Where are the electrons of Rn⁵⁺?

The radon ion Rn⁵⁺ has 81 electrons and a fixed nucleus, with H = Σᵢ(−½∇ᵢ² − 86/rᵢ) + W (continuum, nonrelativistic, atomic units), where W sums 1/rᵢⱼ over 3240 pairs. Let n count the electrons within R of the nucleus. Bound ⟨n⟩ in an exact ground state, of energy E, for R = 0.023, 0.08, 0.22, 0.64 and 2.2 bohr.

Bounds are rounded outwards (lower ones down, upper ones up). The gap and percentages come from the printed numbers.

The Hartree–Fock determinant [Xe] 4f¹⁴ 5d¹⁰ 6s² 6p ²P° gives E ≤ −21861. So for any number t, a lower bound L on H + tn gives, in the ground state, t⟨n⟩ ≥ L − E ≥ L + 21861. Smearing the 81 electrons to Gaussians of width s lowers their repulsion, and their difference from a screening charge (charges q shaped like exp(−r²/a²)) has a positive Coulomb energy. Dropping that square gives Onsager's inequality W ≥ Σᵢu(rᵢ) − D, with u(r) = maxₛ[Σq erf(r/√(a² + s²))/r − 1/(√(2π)s)] and D = ΣΣqq′/√(π(a² + a′²)). That leaves independent electrons, whose lowest levels we add up. At t = 0, (q, a) = (3.8, 0.025), (14.7, 0.09), (35.2, 0.28), (26.5, 0.81) gives D ≤ 8404.16 (the unrounded sum of self-energies near 230, 958, 1765, 346 and cross terms near 675, 537, 140, 1985, 539, 1228). At a few radii, with one term for each Gaussian and the smeared electron's self-energy last, adding the terms as rounded:

r | best s | u(r) | screened charge 86 − ru
0.01 | 0.013 | 146 + 182 + 142 + 37 − 31 = 476 | 81.2
0.03 | 0.017 | 106 + 175 + 141 + 37 − 23 = 436 | 72.9
0.1 | 0.037 | 37.9 + 125.5 + 135.0 + 36.7 − 10.8 = 324.3 | 53.6
0.3 | 0.086 | 12.7 + 49.0 + 100.0 + 35.1 − 4.6 = 192.2 | 28.3
1 | 0.31 | 3.80 + 14.70 + 35.17 + 23.77 − 1.29 = 76.15 | 9.9
3 | 1.2 | 1.27 + 4.90 + 11.73 + 8.80 − 0.33 = 26.37 | 6.9

Lower bounds on the filled levels of −½∇² − 86/r + u are 1s² −3237.27, 2s² −558.53, 2p⁶ −540.64, 3s² −139.80, 3p⁶ −130.84, 3d¹⁰ −113.68, 4s² −35.44, 4p⁶ −31.33, 4d¹⁰ −23.60, 4f¹⁴ −12.96, 5s² −8.94, 5p⁶ −7.41, 5d¹⁰ −4.77, 6s² −3.03, 6p −2.58, so E ≥ −13831.86 − 8404.16 ≥ −22237. That gap, 376 or 1.7% of the upper bound's size, gets divided by t, so t can't be small, while a large t distorts the atom.

The term tn is a barrier of radius R for t > 0, which bounds the count from below, and a well for t < 0, which bounds it from above. The screening is refitted each time. The table has the best t tried from a round series, and, if that gives information, a smaller and a larger one.

R | t | L | count
0.023 | 700 | −20920 | ≥ 1.3
0.023 | 1500 | −19567 | ≥ 1.5
0.023 | 3000 | −17549 | ≥ 1.4
0.023 | −700 | −23685 | ≤ 2.7
0.023 | −1500 | −25527 | ≤ 2.5
0.023 | −3000 | −29745 | ≤ 2.7
0.08 | 150 | −20802 | ≥ 7.0
0.08 | 300 | −19509 | ≥ 7.8
0.08 | 700 | −16951 | ≥ 7.0
0.08 | −150 | −23824 | ≤ 13.1
0.08 | −300 | −25596 | ≤ 12.5
0.08 | −700 | −31363 | ≤ 13.6
0.22 | 50 | −20857 | ≥ 20.0
0.22 | 100 | −19593 | ≥ 22.6
0.22 | 200 | −17623 | ≥ 21.1
0.22 | −50 | −23753 | ≤ 37.9
0.22 | −100 | −25467 | ≤ 36.1
0.22 | −200 | −29480 | ≤ 38.1
0.64 | 20 | −21077 | ≥ 39.2
0.64 | 50 | −19654 | ≥ 44.1
0.64 | 100 | −18018 | ≥ 38.4
0.64 | −20 | −23500 | ≤ 82.0 (no information)
0.64 | −50 | −25649 | ≤ 75.8
0.64 | −100 | −29564 | ≤ 77.1
2.2 | 15 | −21153 | ≥ 47.2
2.2 | 30 | −20244 | ≥ 53.9
2.2 | 70 | −18266 | ≥ 51.3
2.2 | −700 | −78933 | ≤ 81.6 (no information)

For the barrier of height 50 and radius 0.64, (q, a) = (2.7, 0.021), (10.3, 0.069), (19.6, 0.18), (47.1, 0.89) gives D ≤ 6465.61 and, per electron, the lower bounds 1s² −3230.64, 2s² −551.96, 2p⁶ −534.28, 3s² −129.16, 3p⁶ −120.71, 3d¹⁰ −104.75, 4s² −16.23, 4p⁶ −13.45, 5s² −9.82, 4d¹⁰ −9.39, 5p⁶ −7.56, 4f¹⁴ −5.19, 6s² −3.46, 5d¹⁰ −3.21, 6p −2.98, so H + tn ≥ −13187.68 − 6465.61 ≥ −19654. Hence ⟨n⟩ ≥ (−19654 + 21861)/50 ≥ 44.1. Keeping the screening of t = 0 would give only 33.2.

For the well of depth 50 and radius 0.64, (q, a) = (1.9, 0.018), (6.8, 0.053), (16.5, 0.13), (55.4, 0.38) gives D ≤ 9905.86 and, per electron, the lower bounds 1s² −3258.21, 2s² −581.07, 2p⁶ −562.93, 3s² −165.56, 3p⁶ −156.37, 3d¹⁰ −138.59, 4s² −66.50, 4p⁶ −62.26, 4d¹⁰ −54.17, 4f¹⁴ −42.86, 5s² −22.65, 5p⁶ −20.46, 5d¹⁰ −16.77, 5g³ −15.72, so H + tn ≥ −15742.60 − 9905.86 ≥ −25649. Hence ⟨n⟩ ≤ (−25649 + 21861)/(−50) ≤ 75.8. Keeping the screening of t = 0 would give only 78.2.

Taking the best rows, and that the count lies between 0 and 81:

R | subshells with ⟨r⟩ < R | determinant's count | certified count | enclosed charge 86 − ⟨n⟩
0.023 | 1s | 2.0 | 1.5 to 2.5 | 83.5 to 84.5
0.08 | 1s 2s 2p | 9.9 | 7.8 to 12.5 | 73.5 to 78.2
0.22 | 1s 2s 2p 3s 3p 3d | 28.4 | 22.6 to 36.1 | 49.9 to 63.4
0.64 | 1s 2s 2p 3s 3p 3d 4s 4p 4d 4f | 60.0 | 44.1 to 75.8 | 10.2 to 41.9
2.2 | 1s 2s 2p 3s 3p 3d 4s 4p 4d 4f 5s 5p 5d 6s 6p | 79.9 | 53.9 to 81.0 | 5.0 to 32.1

The intervals span 50%, 47%, 48%, 53% and 34% of the determinant's counts. On average at most 27.1 electrons lie beyond 2.2 bohr.